Ground state of a quantum graph with one independent loop and six Dirichlet ends

The wires are AB, AC, BC, BD, BE, EF, EG, EH, FI, IJ, JK, JL, AO, CO, FO, GO, GO, IO of length 1. On each, the Hamiltonian is −d²/dx². At an end marked O, ψ = 0. At the vertices A to L, ψ is continuous and its outgoing slopes add up to zero. Bound the lowest level λ₁.

Bounds are rounded outwards (lower ones down, upper ones up), and the tabulated energies are rounded up. Gaps come from the printed bounds.

The total length is 18, and cutting BD, EH, IJ, JK or JL would isolate a part from O, so rearrangement onto an interval with one free end gives λ₁ ≥ π²/1296 ≥ 0.00761.

The torsion function w solves −w″ = 1. Its vertex values, named after the vertices, obey Σ(own − neighbour's)/ℓ = Σℓ/2, summed over a vertex's wires, of lengths ℓ:

6A − 2B − 2C = 3
−A + 4B − C − D − E = 2
−2A − 2B + 6C = 3
−2B + 2D = 1
−B + 4E − F − G − H = 2
−2E + 6F − 2I = 3
−2E + 6G = 3
−2E + 2H = 1
−2F + 6I − 2J = 3
−2I + 6J − 2K − 2L = 3
−2J + 2K = 1
−2J + 2L = 1

So (A, B, C, D, E, F, G, H, I, J, K, L) = (563, 808, 563, 914, 768, 604, 362, 874, 726, 1256, 1362, 1362)/212.

wire | ℓ | w, with x from the first end | maximum | ∫w | ∫w²
AB | 1 | 563/212 + 351x/212 − x²/2 | 3.811 at B | 3.31682 | 11.114
AC | 1 | 563/212 + x/2 − x²/2 | 2.781 at x = 1/2 | 2.73899 | 7.503
BC | 1 | 202/53 − 139x/212 − x²/2 | 3.811 at B | 3.31682 | 11.114
BD | 1 | 202/53 + x − x²/2 | 4.311 at D | 4.14465 | 17.200
BE | 1 | 202/53 + 33x/106 − x²/2 | 3.860 at x = 33/106 | 3.80031 | 14.447
EF | 1 | 192/53 − 29x/106 − x²/2 | 3.623 at E | 3.31918 | 11.068
EG | 1 | 192/53 − 75x/53 − x²/2 | 3.623 at E | 2.74843 | 7.861
EH | 1 | 192/53 + x − x²/2 | 4.123 at H | 3.95597 | 15.672
FI | 1 | 151/53 + 57x/53 − x²/2 | 3.425 at I | 3.22013 | 10.398
IJ | 1 | 363/106 + 3x − x²/2 | 5.925 at J | 4.75786 | 23.159
JK | 1 | 314/53 + x − x²/2 | 6.425 at K | 6.25786 | 39.183
JL | 1 | 314/53 + x − x²/2 | 6.425 at L | 6.25786 | 39.183
AO | 1 | 563/212 − 457x/212 − x²/2 | 2.656 at A | 1.41116 | 2.580
CO | 1 | 563/212 − 457x/212 − x²/2 | 2.656 at C | 1.41116 | 2.580
FO | 1 | 151/53 − 249x/106 − x²/2 | 2.849 at F | 1.50786 | 2.951
GO | 1 | 181/106 − 64x/53 − x²/2 | 1.708 at G | 0.93711 | 1.123
GO | 1 | 181/106 − 64x/53 − x²/2 | 1.708 at G | 0.93711 | 1.123
IO | 1 | 363/106 − 155x/53 − x²/2 | 3.425 at I | 1.79560 | 4.203

For a positive function, the least value of −w″/w is a lower bound (Barta), so λ₁ ≥ 1/max w ≥ 0.1556. As a trial state, w gives λ₁ ≤ ∫w/∫w² ≈ 55.83/222.5, at most 0.2510.

Grounding one more vertex (ψ = 0 there) gives a lowest level of at most λ₂. The new torsion function peaks at 6.284 for A, 207/34 for B, 6.284 for C, 182/29 for D, 57/10 for E, 5 for F, 263/42 for G, 6.127 for H, 4 for I, 4.105 for J, 4.173 for K and 4.173 for L. With I grounded it has A = 5/2, B = 7/2, C = 5/2, D = 4, E = 3, F = 3/2, G = 3/2, H = 7/2, J = 5/2, K = 3, L = 3 and peaks at D, so Barta gives λ₂ ≥ 0.250.

With more digits, the energy of w is 55.8349/222.464 ≈ 0.25098, and its variance is 18/222.464 − 0.25098² ≈ 0.01792. Temple's inequality needs λ₂ above that energy, so 0.25 is of no use with w. Each further step solves −v″ = w and replaces w by v. The table gives its energy and variance, and Temple's bound both with λ₂ ≥ 0.25 and with λ₂ ≥ 0.353, which an exact count of levels proves.

step | upper | variance | lower, with 0.25 | with 0.353 | smaller gap/upper | time so far
1 | 0.2510 | 0.01792 | no bound | 0.0753 | 70% | <1 ms
2 | 0.22572 | 0.0020835 | 0.1399 | 0.2093 | 7.3% | 3 ms
3 | 0.21603 | 0.000813 | 0.1920 | 0.2100 | 2.8% | 5 ms
4 | 0.2123 | 0.000303 | 0.2042 | 0.2101 | 1.0% | 7 ms

With the bound on λ₂ at 1.66 times the last energy, this converges slowly. On a wire of length ℓ, a solution of energy k² is fixed by its end values, which allows an exact count. The number of levels below k² is Σ⌊kℓ/π⌋ plus the number of negative Gaussian pivots of the vertex matrix with diagonal Σ cot kℓ and off-diagonals −1/sin kℓ.

Here every kℓ is below π, so only the pivots count.

k | pivots, A to L | count
0.4583 | 6.08, 7.27, 3.92, 1.09, 6.35, 5.28, 5.15, 0.934, 4.91, 5.04, 1.01, 0.00045 | 0
0.4584 | 6.08, 7.27, 3.92, 1.09, 6.35, 5.28, 5.15, 0.934, 4.91, 5.04, 1.01, −8.0×10⁻⁵ | 1

The count alone gives 0.210038 ≤ λ₁ ≤ 0.210131. The iteration's best lower bound is sharper, so in all 0.2101 ≤ λ₁ ≤ 0.210131.